Bounds on Li₂H₂⁶⁺ (line with spacings R, 2R and R, R = 1.25 bohr) carried over from other molecules

Two electrons move in the continuum around fixed nuclei: Li(1), H(1), H(2) and Li(2) lie on a line in that order, with spacings R, 2R and R, where R = 1.25. In atomic units Ĥ = h₁ + h₂ + 1/r₁₂, with h = −∇²/2 − 3/r_Li(1) − 1/r_H(1) − 1/r_H(2) − 3/r_Li(2). Energies omit the nuclear repulsion, 2·3/1.25 + 1/2.5 + 2·3/3.75 + 9/5 = 8.6. The point group is D∞h, of whose rotations about the z axis only multiples of 45° are used to sort the states. How well do certified results for other charges and sizes bound the energy E of its lowest singlet and triplet, with no new integral?

Bounds are rounded outwards (lower ones down, upper ones up), with L/κ and its weighted sum rounded down. Percentages come from the printed numbers.

Let another molecule have the certified lower bound L, and fit on some of these centres when enlarged κ times. Scaling gives κT − ΣZ/r + 1/r₁₂ ≥ L/κ with its charges Z, where T is the kinetic energy. Averaging over equivalent placings shares those charges out. From a library of solved molecules of comparable charge and size, a linear program picks some, with weights w that use no more repulsion than Ĥ has (Σw ≤ 1), and leave a share t = 1 − Σwκ ≥ 0 of T. If charges totalling z are missing once w is rounded down, they and tT are bounded like a hydrogenic atom, which costs z²/t for singlets and 5z²/(8t) for triplets. Then E is at least Σ wL/κ less that cost. Each row names a molecule, its charges and the centres that it is put on, and κ is the first two centres' distance here over that in the molecule (rounded up if irrational). The linear program is run with molecules of up to two, three and then four centres, and a run is left out if it closes under a tenth of the remaining gap to the direct upper bound below.

singlets of diatomics | L | κ | Z at Li(1) | Z at H(1) | L/κ | w
BeLi⁵⁺ (4, 3) on Li(1), H(1) | −16.063 | 1.25/2.5 = 0.5 | 2 | 1.5 | −32.126 | 4/17
BH⁴⁺ (5, 1) on Li(1), H(1) | −23.032 | 1.25/2 = 0.625 | 2.5 | 0.5 | −36.852 | 4/17
B₂⁸⁺ (5, 5) on Li(1), Li(2) | −29.508 | 5/2 = 2.5 | 5 | 0 | −11.804 | 3/17
CLi⁷⁺ (6, 3) on Li(1), H(1) | −36.416 | 1.25/1.5 = 5/6 | 3 | 1.5 | −43.700 | 6/17
weighted sum |  | 1 | 3 | 1 | −33.7368 | 1

No charge is missing, so E ≥ −33.7368.

singlets of up to four centres | L | κ | Z at Li(1) | Z at H(1) | L/κ | w
BH₃⁶⁺ (5, 1, 1, 1) on Li(1), H(1), H(2), Li(2) | −24.571 | 1.25/1.25 = 1 | 3 | 1 | −24.571 | 1
weighted sum |  | 1 | 3 | 1 | −24.5710 | 1

No charge is missing, so E ≥ −24.5710. From above, the library's best singlet trial function for this shape, that of He₂H₂⁴⁺ (2, 1, 1, 2) on Li(1), H(1), H(2), Li(2), with κ = 5/6, has T ≤ 3.867, 1/r₁₂ ≤ 0.179 and Σ1/r ≥ 2.100 at Li(1)/Li(2) and 1.003 at H(1)/H(2), so E ≤ 3.867/(5/6)² + (0.179 − 6·2.100 − 2·1.003)/(5/6) ≤ −11.743.

triplets of diatomics | L | κ | Z at Li(1) | Z at H(1) | L/κ | w
BeHe⁴⁺ (4, 2) on Li(1), H(1) | −12.552 | 1.25/2 = 0.625 | 2 | 1 | −20.084 | 0.375
BH⁴⁺ (5, 1) on Li(1), H(1) | −15.928 | 1.25/2 = 0.625 | 2.5 | 0.5 | −25.485 | 0.125
B₂⁸⁺ (5, 5) on Li(1), Li(2) | −29.508 | 5/2 = 2.5 | 5 | 0 | −11.804 | 0.125
NLi⁸⁺ (7, 3) on Li(1), H(1) | −36.547 | 1.25/1.25 = 1 | 3.5 | 1.5 | −36.547 | 0.375
weighted sum |  | 1 | 3 | 1 | −25.8978 | 1

No charge is missing, so E ≥ −25.8978.

triplets of up to four centres | L | κ | Z at Li(1) | Z at H(1) | L/κ | w
BH₃⁶⁺ (5, 1, 1, 1) on Li(1), H(1), H(2), Li(2) | −17.767 | 1.25/1.25 = 1 | 3 | 1 | −17.767 | 1
weighted sum |  | 1 | 3 | 1 | −17.7670 | 1

No charge is missing, so E ≥ −17.7670. From above, the library's best triplet trial function for this shape, that of He₂H₂⁴⁺ (2, 1, 1, 2) on Li(1), H(1), H(2), Li(2), with κ = 5/6, has T ≤ 3.867, 1/r₁₂ ≤ 0.179 and Σ1/r ≥ 2.100 at Li(1)/Li(2) and 1.003 at H(1)/H(2), so E ≤ 3.867/(5/6)² + (0.179 − 6·2.100 − 2·1.003)/(5/6) ≤ −11.743.

Solving this system directly shows the losses. In brackets is each bound's distance from the direct upper bound, relative to the ionization energy (the ion's ground energy, from a separate trial function, less this level's upper bound: −6.189 + 12.172 = 5.983 for ¹Σg⁺, −6.189 + 12.172 = 5.983 for ³Σu⁺):

spin | direct enclosure | direct, without electron repulsion | carried lower bounds | carried upper bound
singlet | [−12.1729224, −12.1729102] | −12.388 (3.6%) | −33.7368 (360%), −24.5710 (207%) | −11.743 (7.2%)
triplet | [−12.17291651, −12.17291024] | −12.388 (3.6%) | −25.8978 (229%), −17.7670 (93%) | −11.743 (7.2%)